Temple and Lehmann bounds for a charge screened by an exponential cloud in the d wave

In the continuum in three dimensions, H = −½∇² + V(r) in atomic units, with V(r) = −(1/r + 0.005)e^(−0.01r). Bound the lowest level E with ℓ = 2, using N-term polynomials in r times r³ e^(−0.35r) or in r² times r³ e^(−0.015r²) as reduced radial functions. Errors are relative to the binding energy.

Bounds are rounded outwards (lower ones down, upper ones up), and Temple's parameter ρ is rounded down. Errors and the gap come from the printed numbers.

Temple's bound, E ≥ ⟨H⟩ − σ²/(ρ − ⟨H⟩) with σ² = ⟨H²⟩ − ⟨H⟩², follows from (H − E)(H − ρ) ≥ 0. It needs a ρ above ⟨H⟩ and no higher than the rest of this sector's spectrum. Interval arithmetic shows V ≥ −1/r. That Coulomb potential, a constant plus ½[−b/r] with b = 2, adds ½[−b²/(2n + 6)²] to that constant for n nodes. It therefore has its second level at ½[−(2/8)²] ≈ −0.03125, so take ρ = −0.03125. For reference, node counting gives −0.0505653797 < E < −0.0505653796. The tables give the N-term Ritz upper bound, that state's variance and Temple bound, and Lehmann's lower bound. Brackets give errors from the middle of the node count's interval.

For u = r³ e^(−0.35r), Hu/u = 1.05/r − 0.06125 − e^(−0.01r)/r − 0.005e^(−0.01r). ⟨1/r⟩ = 7/60 ≈ 0.1166667, ⟨e^(−0.01r)/r⟩ ≈ 0.1071482 and ⟨e^(−0.01r)⟩ ≈ 0.9054779, so ⟨H⟩ ≈ −0.0504256. The square is 1.1025/r² − 0.128625/r + 0.0037515625 − 2.1e^(−0.01r)/r² + 0.112e^(−0.01r)/r + 0.0006125e^(−0.01r) + e^(−0.02r)/r² + 0.01e^(−0.02r)/r + 0.000025e^(−0.02r), so ⟨H²⟩ ≈ 0.0180075000 − 0.0150062500 + 0.0037515625 − 0.0319515975 + 0.0120006000 + 0.0005546052 + 0.0141873912 + 0.0009852355 + 0.0000205257 ≈ 0.0025495726 and σ² ≈ 6.831×10⁻⁶. Temple subtracts (6.831×10⁻⁶)/0.01918 ≈ 0.0003562.
With u normalized and ru added, the matrices of 1, H and H² are S ≈ [[1, 10], [10, 114.286]], H ≈ [[−0.0504256, −0.512614], [−0.512614, −5.43019]] and G ≈ [[0.00254957, 0.0259101], [0.0259101, 0.276252]]. From the unrounded entries, Ritz's equation is λ² + 0.0658583921λ + 0.000773317668 ≈ 0. Lehmann's bound, the best Temple bound in the span, is the root below ρ of det(G − ρH − λ(H − ρS)), here λ² + 0.02391846302λ − 0.001347464765 ≈ 0.
N | Ritz | its σ² | its Temple bound | Lehmann
1 | −0.050425 (0.28%) | 6.83×10⁻⁶ | −0.05079 (0.44%) | −0.05079 (0.44%)
2 | −0.05056479 (0.0012%) | 5.40×10⁻⁸ | −0.0505676 (0.0044%) | −0.05056608 (0.0014%)
3 | −0.0505653778 (3.7×10⁻⁶%) | 2.53×10⁻¹⁰ | −0.050565391 (0.000022%) | −0.0505653834 (7.4×10⁻⁶%)
At N = 3, the Ritz state's innermost 1% of probability carries 58% of σ², and its outermost 1% carries 12%. The node count's ρ = −0.0263 would take Lehmann's bound to −0.05056538021 (1.1×10⁻⁶%).

For u = r³ e^(−0.015r²), Hu/u = 0.105 − 0.00045r² − e^(−0.01r)/r − 0.005e^(−0.01r). ⟨r²⟩ = 350/3 ≈ 116.6667, ⟨e^(−0.01r)/r⟩ ≈ 0.09473750 and ⟨e^(−0.01r)⟩ ≈ 0.9013736, so ⟨H⟩ ≈ −0.0467444. The square is 0.011025 − 0.0000945r² + 0.0000002025r⁴ − 0.21e^(−0.01r)/r − 0.00105e^(−0.01r) + 0.0009r e^(−0.01r) + 0.0000045r²e^(−0.01r) + e^(−0.02r)/r² + 0.01e^(−0.02r)/r + 0.000025e^(−0.02r), so ⟨H²⟩ ≈ 0.011025000 − 0.011025000 + 0.003543750 − 0.019894875 − 0.000946442 + 0.008391169 + 0.000466228 + 0.010102140 + 0.000861732 + 0.000020328 ≈ 0.00254403 and σ² ≈ 0.00035899. Temple subtracts 0.00035899/0.015494 ≈ 0.02317.
Adding r²u gives S ≈ [[1, 116.667], [116.667, 17500]], H ≈ [[−0.0467444, −5.46655], [−5.46655, −675.468]] and G ≈ [[0.00254403, 0.285861], [0.285861, 35.7762]]. From the unrounded entries, Ritz's equation is λ² + 0.0560483λ + 0.000434864 ≈ 0. Lehmann's is λ² + 0.0395513λ − 0.00200906 ≈ 0.
N | Ritz | its σ² | its Temple bound | Lehmann
1 | −0.0467 (7.6%) | 0.000359 | −0.0700 (38%) | −0.0700 (38%)
2 | −0.04674 (7.6%) | 0.000357 | −0.0698 (38%) | −0.0688 (36%)
3 | −0.04944 (2.2%) | 0.000214 | −0.0613 (21%) | −0.0578 (14%)
4 | −0.0495 (2.1%) | 0.000212 | −0.0612 (21%) | −0.0578 (14%)
6 | −0.05013 (0.86%) | 0.000146 | −0.0579 (15%) | −0.0551 (9.0%)
8 | −0.05034 (0.45%) | 0.0001064 | −0.0560 (11%) | −0.0539 (6.6%)
At N = 8 (1.1 s), the Ritz state's innermost 1% of probability carries 67% of σ², and its outermost 1% carries 3%.

With ρ = −0.03125, the tables give at best −0.0505653834 ≤ E ≤ −0.0505653778, a gap of 0.000011%.